A donor near a hard surface in a strong magnetic field

A unit charge sits at the origin, and the electron is kept to −0.25 < z by a hard wall, with no image forces. In effective atomic units the nonrelativistic electron has H = ½(p + A)² − 10 − 1/r, with A = 10(−y, x, 0), so B = 20, and the lowest Landau level is at 0. In the 3D continuum, enclose E, the second level with L_z = −1.

Bounds, including those on constants and percentages, are rounded outwards (lower ones down, upper ones up), as are the least and greatest depths. Gaps and percentages come from the printed numbers.

The Landau level n costs 20n. Let Vₙ(z) be the attraction's element between levels 0 and n. A unit charge at the origin has V₀ = √10·[(1 − 2ζ²)g + 2ζ]/2, with ζ = √10·|z| and g = √π exp(ζ²) erfc ζ. That peaks at ½√(10π) ≤ 2.81, where (Vₙ/V₀)² = 1/8, 3/64 and 25/1024 for n = 1, 2, 3, and falls as 1/|z| − 0.1/|z|³. On n ≥ 1, a computed matrix norm gives 1/r ≤ 0.73n√B, so the attraction uses at most 0.73/√20 ≤ 0.17 of those levels' cost. Completing the square on them puts E between the second levels of the 1D wells V₀ and
  W = V₀ + Y/0.83,  Y = Σ Vₙχₙ over all n ≥ 1.
Freezing z gives χₙ = Vₙ/(20n), and Schur's test allows the smoothed χₙ = (20n + ½p_z²)⁻¹Vₙ, taken on the whole line. The table's Y is summed from unrounded Vₙ.
z | axial attraction | V₀ | V₁ | V₂ | frozen Y | smoothed Y
0 | ∞ | 2.80 | 0.991 | 0.61 | 0.066 | 0.048
0.1 | 10.0 | 2.62 | 0.826 | 0.46 | 0.042 | 0.035
0.2 | 5.00 | 2.31 | 0.593 | 0.28 | 0.020 | 0.020
0.4 | 2.50 | 1.75 | 0.288 | 0.093 | 0.0044 | 0.0052
0.8 | 1.25 | 1.10 | 0.0820 | 0.014 | 3.4e-4 | 4.4e-4
2 | 0.500 | 0.488 | 0.00795 | 3.2e-4 | 3.2e-6 | 3.4e-6
8 | 0.125 | 0.125 | 1.37e-4 | 3.9e-7 | 9.4e-10 | 9.4e-10

The nodes of u″ = −q²u, q² = 2(depth + ε), count the levels below ε. Take ε = −0.167 with the frozen W's greatest depth in each step, and ε = −0.099 with V₀'s least. Start from u(−0.25) = 0, and carry q and u′/u unrounded.
z | greatest | q | final u′/u | least | q | final u′/u
−0.25 to 0.2 | 2.89 | 2.33 | 1.34 | 2.15 | 2.03 | 1.57
0.2 to 0.3 | 2.34 | 2.08 | 0.790 | 2 | 1.95 | 1.02
0.3 to 0.5 | 2.03 | 1.93 | 0.00457 | 1.53 | 1.69 | 0.352
0.5 to 0.7 | 1.55 | 1.66 | −0.569 | 1.21 | 1.49 | −0.0988
0.7 to 1 | 1.23 | 1.46 | −1.53 | 0.916 | 1.28 | −0.634
1 to 2.1 | 0.92 | 1.23 | 1.54 (after a node) | 0.465 | 0.856 | 103 (after a node)
2.1 to 2.9 | 0.467 | 0.775 | 0.407 | 0.339 | 0.693 | 1.10
2.9 to 3.5 | 0.341 | 0.590 | 0.151 | 0.283 | 0.607 | 0.515
3.5 to 4 | 0.285 | 0.486 | 0.0282 | 0.247 | 0.544 | 0.287
4 to 4.6 | 0.249 | 0.405 | −0.0709 | 0.216 | 0.484 | 0.121
4.6 to 5.3 | 0.217 | 0.316 | −0.150 | 0.187 | 0.420 | −0.00508
5.3 to 6.1 | 0.189 | 0.210 | −0.211 | 0.163 | 0.358 | −0.111
6.1 to 7.2 | 0.164 | 0.0775i | −0.265 | 0.138 | 0.279 | −0.228
7.2 to 9 | 0.139 | 0.237i | −0.310 | 0.11 | 0.148 | −0.464
Beyond 9 the depths 0.112 and 0 add a node if u′/u < −0.332 and −0.445. With 1 and 2 nodes, −0.167 ≤ E ≤ −0.099.

With fine steps, and χ₁ to χ_N smoothed and used in the trial f(z)(|0⟩ + Σχₙ|n⟩):
N | lower | upper | gap/binding | seconds
0 | −0.13465 | −0.13417 | 0.36% | 0.2
1 | −0.13462 | −0.13440 | 0.16% | 0.2
3 | −0.13461 | −0.13445 | 0.12% | 0.2
10 | −0.13461 | −0.13445 | 0.12% | 0.2
40 | −0.13461 | −0.13445 | 0.12% | 0.2
Relative gaps use the electron's binding energy at the best upper bound, 0.13445. The adiabatic approximation, which keeps V₀ alone, has its level between −0.13419 and −0.13417. So the fine steps account for a gap of at most 0.015%, and that approximation misses between 0.19% and 0.33% of the binding.

The adiabatic state has ⟨V₀⟩ ≈ 0.261, ⟨z⟩ ≈ 5.5 and √⟨z²⟩ ≈ 6.01 (uncertified), and rms distance from the axis √(4/20) ≈ 0.447.

Varying the wall's z:
wall's z | lower | upper
1 | −0.0689414 | −0.0689320
0 | −0.108890 | −0.108832
−0.2 | −0.12859 | −0.12846
−0.5 | −0.16738 | −0.16714
−1 | −0.22049 | −0.22019
−2 | −0.28691 | −0.28658